Weighted cluster bounds for the Hubbard model on the chain at n = 4/5

Spin-½ electrons move on an infinite one-dimensional lattice. The bonds are j–(j+1). Each site has two bonds.

  H = −Σ_bonds t T_ij + Σ_sites U d_i,

with T_ij = Σ_σ (c†_iσ c_jσ + h.c.), n_i = n_i↑ + n_i↓ and d_i = n_i↑ n_i↓. Here t = 1 and U = 4. There are n = 4/5 electrons per site, and e is the ground-state energy per site. How well do clusters of 2 to 8 sites, and stars, bound e from below?

Bounds are rounded outwards (lower ones down, upper ones up), and levels are rounded down unless marked “about”. Unless stated otherwise, gaps and percentages come from the printed numbers.

Single bonds. Sharing each site's terms equally among its bonds writes H as a sum of two-site operators h.
  1 per cell: h = −T_12 + 2(d_1 + d_2). Its covalent and even ionic singlets form [[0, −2], [−2, 2]]. With N = 0 to 4 electrons the lowest levels are 0, −1, 1 − √5 ≥ −1.2361, 1 and 4.
A bond holds N = 8/5 on average, and the cheapest mixture has N = 1 and 2, with weights 2/5 and 3/5, so e ≥ 2/5 × (−1) + 3/5 × (−1.2361) ≥ −1.1417.

Stars. Give each site its own terms, with μ = 1, and half of each of its bonds. Its neighbours then enter through a single orbital 2, with hopping ½√(Σt²).
  Σt² = 2 × 1², so h = −√0.5 T_12 + 4 d_1 − n_1, with lowest levels 0, −0.5 − 0.5√3 ≥ −1.3661, −1.8137, 0.5 − 0.5√11 ≥ −1.1584 and 2 for N = 0 to 4.
So e ≥ −1.8137 + 1 × 0.8 = −1.0137.

Upper bounds come from trial states. Uncorrelated sites, filled at random so as to minimize just the on-site terms, have energy 0. A Hartree–Fock state in a tripled cell (local spins up to 0.26, hardly any net spin) gives e ≤ −0.6072. Matrix-product states of bond dimension 16, 40 and 100 give e ≤ −0.7763, −0.7807 and −0.7815. A gap is the distance from a lower bound to −0.7815, relative to the energy 0.7815 gained over the uncorrelated sites.

Anderson's clusters. Averaging a ground state over the lattice's symmetries keeps its energy and gives equivalent terms equal means. So if a cluster operator h has the same total coefficient, for each type of term, as one cell of H − μ Σ n_i, then e − 0.8μ = ⟨h⟩, which is at least the lowest level λ of h over all sectors of particle number and Sᶻ. Each bound has its own best μ, and a cluster's means refer to a mixture of the lowest states of h with the right density. The table gives the lower bound on e when each total is shared equally, and when the shares are optimized.
row | sites | bonds | largest sector | equal weights | optimized | gap | seconds
(a) | 0 1 2 | 2 | 9 | −0.9669 | −0.9441 | 21% | <0.1
(b) | 0 1 2 3 | 3 | 36 | −0.9070 | −0.8696 | 11% | <0.1
(c) | 0 1 2 3 4 | 4 | 100 | −0.9179 | −0.8597 | 10% | 0.1
(d) | 0 1 2 3 4 5 | 5 | 400 | −0.8628 | −0.8251 | 5.6% | 0.4
(e) | 0 1 2 3 4 5 6 | 6 | 1225 | −0.8536 | −0.8144 | 4.2% | 1
(f) | 0 1 2 3 4 5 6 7 | 7 | 4900 | −0.8439 | −0.8074 | 3.3% | 9
With equal weights (c) loses to some smaller cluster. Optimized, (d) with 6 sites beats every equal-weight row.

Number the sites as listed, from 1. Row (a) has bonds 12 23. Its optimized weights, at μ = 0.81, round to
  h = −(T_12 + T_23)/2 + 1.84(d_1 + d_3)/2 + 2.16 d_2 − 0.47(n_1 + n_3)/2 − 0.34 n_2.
With 0, 1, 2, … electrons the lowest levels are about 0.00, −1.00, −1.591, −1.593, −1.05, 0.22, 2.38. The proved minimum gives e ≥ −1.5932 + 0.81 × 0.8 = −0.9452. A separate certificate, not shown, has less rounded coefficients, and its own minimum over all particle numbers gives −0.9441.

Row (c) has bonds 12 23 34 45. Its optimized weights, at μ = 0.3, round to
  h = −0.28(T_12 + T_45)/2 − 0.72(T_23 + T_34)/2 + 0.38(d_1 + d_5)/2 + 2.08(d_2 + d_4)/2 + 1.54 d_3 + 0.06(n_1 + n_5)/2 − 0.19(n_2 + n_4)/2 − 0.17 n_3.
The levels are about 0.00, −0.66, −1.03, −1.097, −1.100, −0.98, −0.76, −0.40, 0.41, 1.69, 3.40. The proved minimum gives e ≥ −1.0997 + 0.3 × 0.8 = −0.8597.

Row (d) has bonds 12 23 34 45 56. Its optimized weights, at μ = 0.54, round to
  h = −0.21(T_12 + T_56)/2 − 0.48(T_23 + T_45)/2 − 0.31 T_34 + 0.28(d_1 + d_6)/2 + 1.41(d_2 + d_5)/2 + 2.31(d_3 + d_4)/2 − 0.01(n_1 + n_6)/2 − 0.2(n_2 + n_5)/2 − 0.33(n_3 + n_4)/2.
The levels are about 0.00, −0.60, −1.00, −1.17, −1.259, −1.257, −1.21, −1.03, −0.84, −0.24, 0.45, 1.54, 2.92. The proved minimum gives e ≥ −1.2588 + 0.54 × 0.8 = −0.8268. A separate certificate with less rounded coefficients gives −0.8251.

Row (e) has bonds 12 23 34 45 56 67. In its certificate, at μ = 0.52, h is the sum over rows of the coefficient times the average of the operators.
operators | equal share | mean at equal shares (uncertified) | optimized coefficient, rounded
T_ij, total −1:
  T_12, T_67 | 1/3 | 1.28 | −0.13
  T_23, T_56 | 1/3 | 1.00 | −0.36
  T_34, T_45 | 1/3 | 1.09 | −0.51
d_i, total 4:
  d_1, d_7 | 2/7 | 0.04 | 0.21
  d_2, d_6 | 2/7 | 0.09 | 0.96
  d_3, d_5 | 2/7 | 0.06 | 1.77
  d_4 | 1/7 | 0.08 | 1.06
n_i, total −0.52:
  n_1, n_7 | 2/7 | 0.80 | −0.01
  n_2, n_6 | 2/7 | 0.84 | −0.12
  n_3, n_5 | 2/7 | 0.75 | −0.24
  n_4 | 1/7 | 0.81 | −0.15
The levels are about 0.00, −0.53, −0.91, −1.09, −1.207, −1.231, −1.230, −1.17, −1.06, −0.89, −0.50, 0.03, 0.74, 1.74, 2.96. The proved minimum gives e ≥ −1.2306 + 0.52 × 0.8 = −0.8146. A separate certificate with less rounded coefficients gives −0.8144. Equal weights let ⟨T_12⟩ exceed ⟨T_23⟩ by 0.28, and the optimum brings both to about 1.08.

Reweighting (e) gains 0.0392, or 54% of its gap at equal weights. By the unrounded bounds of separate runs, reweighting only T_ij gives 22% of that gain, only d_i gives 15% and only n_i gives 6%. Reweighting all but T_ij gives 26%, all but d_i gives 23% and all but n_i gives 70%.

The gap 0.0329 of (e) splits among the terms of H by the difference of their uncertified means:
term | coefficient per site | mean in the bound | in the best trial state | part of the gap
T_ij | −1 | 1.0764 | 1.0384 | 0.038
d_i | 4 | 0.0655 | 0.0642 | −0.005

Result: −0.8074 ≤ e ≤ −0.7815, a gap of 3.3%. The lower bound comes from row (f), by a separate certificate that is not shown. The best mean-field energy found, −0.6072, is too high by 0.1743 to 0.2002.